Ground-state bootstrap of a circuit of four Josephson junctions on three islands

Superconducting islands 1, 2 and 3 and the ground, 0, are joined by the junctions 1–0, 1–2 (flux phase π/2), 2–0 and 3–0. A junction of the default area, 1, has capacitance C and Josephson energy 3, in units of e²/2C. A further capacitance 2C joins each of 1–2 and 2–3. H = 4nᵀc⁻¹n + V, where c is the capacitance matrix in units of C, nⱼ = −i ∂/∂φⱼ counts Cooper pairs, with no cut-off, and
  V = −3 cos φ₁ − 3 cos φ₂ − 3 cos φ₃ + 3 sin(φ₁ − φ₂).
Bound the ground energy E₀ on both sides.

Bounds, including derived ones, are rounded outwards (lower ones down, upper ones up). Gaps and growth factors come from the printed numbers.

Here c = [4, −3, 0; −3, 6, −2; 0, −2, 3], so the charging energy is (56n₁² + 72n₁n₂ + 48n₁n₃ + 48n₂² + 64n₂n₃ + 60n₃²)/29. For an angle θ, write i[H, θ] = 2κm with [θ, m] = i, and V′ = i[m, V]. The stationarity of m sin tθ is the recursion 2κt⟨m cos tθ m⟩ = ⟨V′ sin tθ⟩ − ½κt³⟨cos tθ⟩. For instance, at t = 1:
  θ = φ₁: κ = 56/29, m = (14n₁ + 9n₂ + 6n₃)/14, V′ = (42 sin φ₁ + 27 sin φ₂ + 18 sin φ₃ + 15 cos(φ₁ − φ₂))/14
    ⟨m cos θ m⟩ = (1218 − 784⟨cos φ₁⟩ + 435⟨sin φ₂⟩ − 1218⟨cos 2φ₁⟩ − 783⟨cos(φ₁ + φ₂)⟩ − 522⟨cos(φ₁ + φ₃)⟩ + 522⟨cos(φ₁ − φ₃)⟩ + 783⟨cos(φ₁ − φ₂)⟩ + 435⟨sin(2φ₁ − φ₂)⟩)/3136
  θ = φ₁ − φ₂: κ = 32/29, m = 0.625n₁ − 0.375n₂ − 0.25n₃, V′ = 1.875 sin φ₁ − 1.125 sin φ₂ − 0.75 sin φ₃ + 3 cos(φ₁ − φ₂)
    ⟨m cos θ m⟩ = (261⟨cos φ₁⟩ + 435⟨cos φ₂⟩ − 256⟨cos(φ₁ − φ₂)⟩ − 435⟨cos(2φ₁ − φ₂)⟩ + 174⟨cos(φ₁ − φ₂ + φ₃)⟩ − 174⟨cos(φ₁ − φ₂ − φ₃)⟩ − 261⟨cos(φ₁ − 2φ₂)⟩ + 696⟨sin(2φ₁ − 2φ₂)⟩)/1024

For a real periodic F, H is the local energy ε = (H exp F)/exp F plus a positive form in the operators ∂ⱼ − ∂ⱼF. Take
  F = 0.6 cos φ₁ + 0.6 cos φ₂ + 0.6 cos φ₃ − 0.7 sin(φ₁ − φ₂)
  ∂₁F = −0.6 sin φ₁ − 0.7 cos(φ₁ − φ₂)
  ∂₂F = −0.6 sin φ₂ + 0.7 cos(φ₁ − φ₂)
  ∂₃F = −0.6 sin φ₃
  ε = (−934 − 1335 cos φ₁ + 126 sin φ₁ − 1455 cos φ₂ − 210 sin φ₂ − 1275 cos φ₃ + 252 cos 2φ₁ + 324 cos(φ₁ + φ₂) + 216 cos(φ₁ + φ₃) − 216 cos(φ₁ − φ₃) − 324 cos(φ₁ − φ₂) + 1615 sin(φ₁ − φ₂) + 216 cos 2φ₂ + 288 cos(φ₂ + φ₃) − 288 cos(φ₂ − φ₃) + 270 cos 2φ₃ − 210 sin(2φ₁ − φ₂) + 84 sin(φ₁ − φ₂ + φ₃) − 84 sin(φ₁ − φ₂ − φ₃) − 126 sin(φ₁ − 2φ₂) − 196 cos(2φ₁ − 2φ₂))/725
A sum of squares proves ε ≥ −7.5, so E₀ ≥ −7.5.

At level L, an operator O combines products of up to L of V's exponentials, and of up to L − 1 with one nⱼ. Every state has ⟨O†O⟩ ≥ 0, and the ground state is stationary and has ⟨O†[H, O]⟩ ≥ 0 too. The least and greatest ⟨H⟩ that they allow bound E₀, by exactly checked semidefinite duals. The gap is from the lower bound to the best trial energy, relative to the zero-point energy, E₀ − min V ≈ 4.69.

L | operators | lower, from ⟨O†O⟩ alone | lower | upper | gap | seconds
1 | 12 | −6.59 | −6.49 | none | 0.083 | 0.1
2 | 62 | −6.135 | −6.111 | −4.62 | 0.0023 | 38

Trial states give E₀ ≤ −5.24 (a product state) and E₀ ≤ −6.100 (all |nⱼ| ≤ 9). With constraints left out at level 2:

restriction | lower | distance from the best trial energy grows by
only multiples of one term's angle | −6.115 | ×1.4
no product of two exponentials | −6.155 | ×5.0
no new operator uses φ₃ | −6.24 | ×13

The constraints bound other means too. The last two columns are uncertified.

mean of | certified at level 2, with ⟨H⟩ ≤ the trial energy | an optimum of ⟨O†O⟩ ≥ 0 at level 1 | product state
cos φ₁ | [0.6422, 0.6499] | 0.65 | 0.68
sin(φ₁ − φ₂) | [−0.7132, −0.7065] | −0.71 | −0.49
cos φ₂ | [0.6709, 0.6787] | 0.68 | 0.70
cos φ₃ | [0.704, 0.727] | 0.73 | 0.69

With a flux phase of 0 on junction 1–2 instead, level 2 and a trial state put E₀ in [−7.056, −7.044], lower by at least 0.933. With a flux phase of π on junction 1–2 instead, level 2 and a trial state put E₀ in [−3.915, −3.895], higher by at least 2.18. The harmonic approximation min V + ½Σω, with min V ≈ −10.794 and ω ≈ 2.22, 3.16, 4.68, gives −5.764, which is provably too high.